The ground-state spin of Cr₉ as a triangular prism with all its sides capped

All 9 sites are Cr³⁺ (s = 3/2). H = Σ J Sᵢ·Sⱼ over 21 bonds (model values, cm⁻¹):
J = 20 on 1–2, 1–3, 2–3, 4–5, 4–6, 5–6
J = 12 on 1–4, 2–5, 3–6
J = 10 on 1–7, 1–9, 2–7, 2–8, 3–8, 3–9, 4–7, 4–9, 5–7, 5–8, 6–8, 6–9
Without diagonalizing, which total spin from 1/2 to 27/2 has the least energy E(S)? M is the total Sᶻ.

Bounds are rounded outwards (lower ones down, upper ones up). Differences and the percentage come from the printed bounds.

Lieb–Mattis fails on the loop 1–2–3–1, with its 3 antiferromagnetic bonds. A best collinear state turns 2, 3, 4, 5 down and frustrates 1–7, 1–9, 2–3, 2–5, 4–5, 6–8, 6–9, for an energy −621 + 2×207 = −207 and |M| = 3/2.

S(A) sums the spins on the sites A, and a ⊗ b → c gives the sizes of two spins and of their sum. In a coupled state Sᵢ acts as gᵢS(A) (projection theorem), with g = 1 at first. Joining A to B adds the energy K times the product S(A)·S(B), where K = Σ J gᵢgⱼ over the bonds between them:
  Align S(1,6) to 3: g = 1/2.
  Align S(2,4) to 3: g = 1/2.
  Align S(3,5) to 3: g = 1/2.
  S(3,5) with S₈, 3 ⊗ 3/2 → 3/2: product (3.75 − 12 − 3.75)/2 = −6, K = 2×10×(1/2) = 10, energy −60; g scales by (12 − 6)/3.75 = 8/5 and −3/5.
  S(2,4) with S₇, 3 ⊗ 3/2 → 3/2: product (3.75 − 12 − 3.75)/2 = −6, K = 2×10×(1/2) = 10, energy −60; g scales by (12 − 6)/3.75 = 8/5 and −3/5.
  S(2,4,7) with S(3,5,8), 3/2 ⊗ 3/2 → 2: product (6 − 3.75 − 3.75)/2 = −0.75, K = 2×20×(4/5)×(4/5) + 12×(4/5)×(4/5) + 2×10×(−3/5)×(4/5) = 23.68, energy −17.76; g scales by 1/2 and 1/2.
  S(1,6) with S(2,3,4,5,7,8), 3 ⊗ 2 → 1: product (2 − 12 − 6)/2 = −8, K = 4×20×(2/5)×(1/2) + 2×12×(2/5)×(1/2) + 2×10×(−3/10)×(1/2) = 17.8, energy −142.4; g scales by (12 − 8)/2 = 2 and −1.
  S(1…8) with S₉, 1 ⊗ 3/2 → 1/2: product (0.75 − 2 − 3.75)/2 = −2.5, K = 2×10 + 2×10×(−2/5) = 12, energy −30.
So min E ≤ −2×60 − 17.76 − 142.4 − 30 = −310.16, with S = 1/2. A matrix-product state certifies E(3/2) ≤ −329.4. Any sector with a lower bound above that is out.

Split H − 74M into solvable pieces, whose minima add up to a lower bound. M′ is a piece's own M:
  2 S₁·S(7,9) − 7M′ is least at 3/2 ⊗ 3 → 5/2: 2×(−3.5) − 7×(5/2) = −24.5; likewise S₂·S(7,8), S₃·S(8,9), S₄·S(7,9), S₅·S(7,8) and S₆·S(8,9)
  9 S(1,2,3)² − 27M′ is least at spin 1/2: 9×0.75 − 27×(1/2) = −6.75; likewise S(4,5,6)²
  S(1,2,7)² − 5M′ is least at spin 3/2: 3.75 − 5×(3/2) = −3.75; likewise S(1,3,9)², S(2,3,8)², S(4,5,7)², S(4,6,9)² and S(5,6,8)²
  3 S(1,4,7)² − 15M′ is least at spin 3/2: 3×3.75 − 15×(3/2) = −11.25; likewise S(1,4,9)², S(2,5,7)², S(2,5,8)², S(3,6,8)² and S(3,6,9)²
Bonds in several pieces get their full J: 18 + 2 = 20 on 1–2; 2×6 = 12 on 1–4; 6 + 2×2 = 10 on 1–7 (and bonds equivalent by symmetry). The pieces' fields total 27 + 2×15 + 7 + 2×5 = 74 on 1…6; 2×15 + 4×7 + 2×5 = 68 on 7, 8, 9. The field missing on single spins costs at most 3×6×(3/2) = 27. Subtract the squares' s(s+1) terms, 472.5. The sum is −6×24.5 − 2×6.75 − 6×3.75 − 6×11.25 − 27 − 472.5 = −750, so at M = S, E(S) ≥ −750 + 74S. That reaches −329.4 at S ≈ 5.68, and excludes S ≥ 13/2.

A moment bound minimizes ⟨H⟩ requiring only ⟨O†O⟩ ≥ 0 for spin polynomials O of a given degree (at degree 3, scalars and vectors on connected sites), and that S² acts as S(S+1) in the moments used. Optimality adds two facts about a sector's lowest state: ⟨[H, Sᵢ·Sⱼ×Sₖ]⟩ = 0, and ⟨[O, [H, O]]⟩ ≥ 0 for O = Σ c Sᵢ·Sⱼ. Certified bounds on E(S) (costs are for S = 3/2), with a dash where one wasn't run:
S | multiplets | degree 1 (6 moments, <0.1 s) ≥ | degree 2 (80, <0.1 s) ≥ | + optimality (80, 0.1 s) ≥ | + degree 3 (670, 2 s) ≥ | trial ≤
1/2 | 2400 | −407.48 | −344.92 | −342.59 | −334.99 | −329.40
3/2 | 4269 | −409.90 | −346.66 | −344.28 | −336.11 | −329.40
5/2 | 5256 | −413.53 | −344.54 | −341.70 | −332.98 | −328.01
7/2 | 5300 | −407.58 | −332.43 | −329.27 | – | –
9/2 | 4600 | −387.45 | −305.81 | – | – | –
11/2 | 3501 | −353.23 | −260.28 | – | – | –
The spins not listed are already excluded.

Degree 1 removes none; degree 2 removes S = 9/2 and 11/2; optimality removes S = 7/2; degree 3 removes none. E(3/2) is enclosed to 6.71 cm⁻¹ (2.0% of 329.4). The bounds don't decide among S = 1/2, 3/2 and 5/2. The trial energy for S = 1/2 is level with that for 3/2 to within rounding, and E(1/2) is enclosed to 5.59.

Uncertified mean ⟨Sᶻᵢ⟩ at M = S = 3/2 in the last relaxation (trial state in brackets): −0.17 (−0.16) on {1…6}, 0.84 (0.82) on {7,8,9}.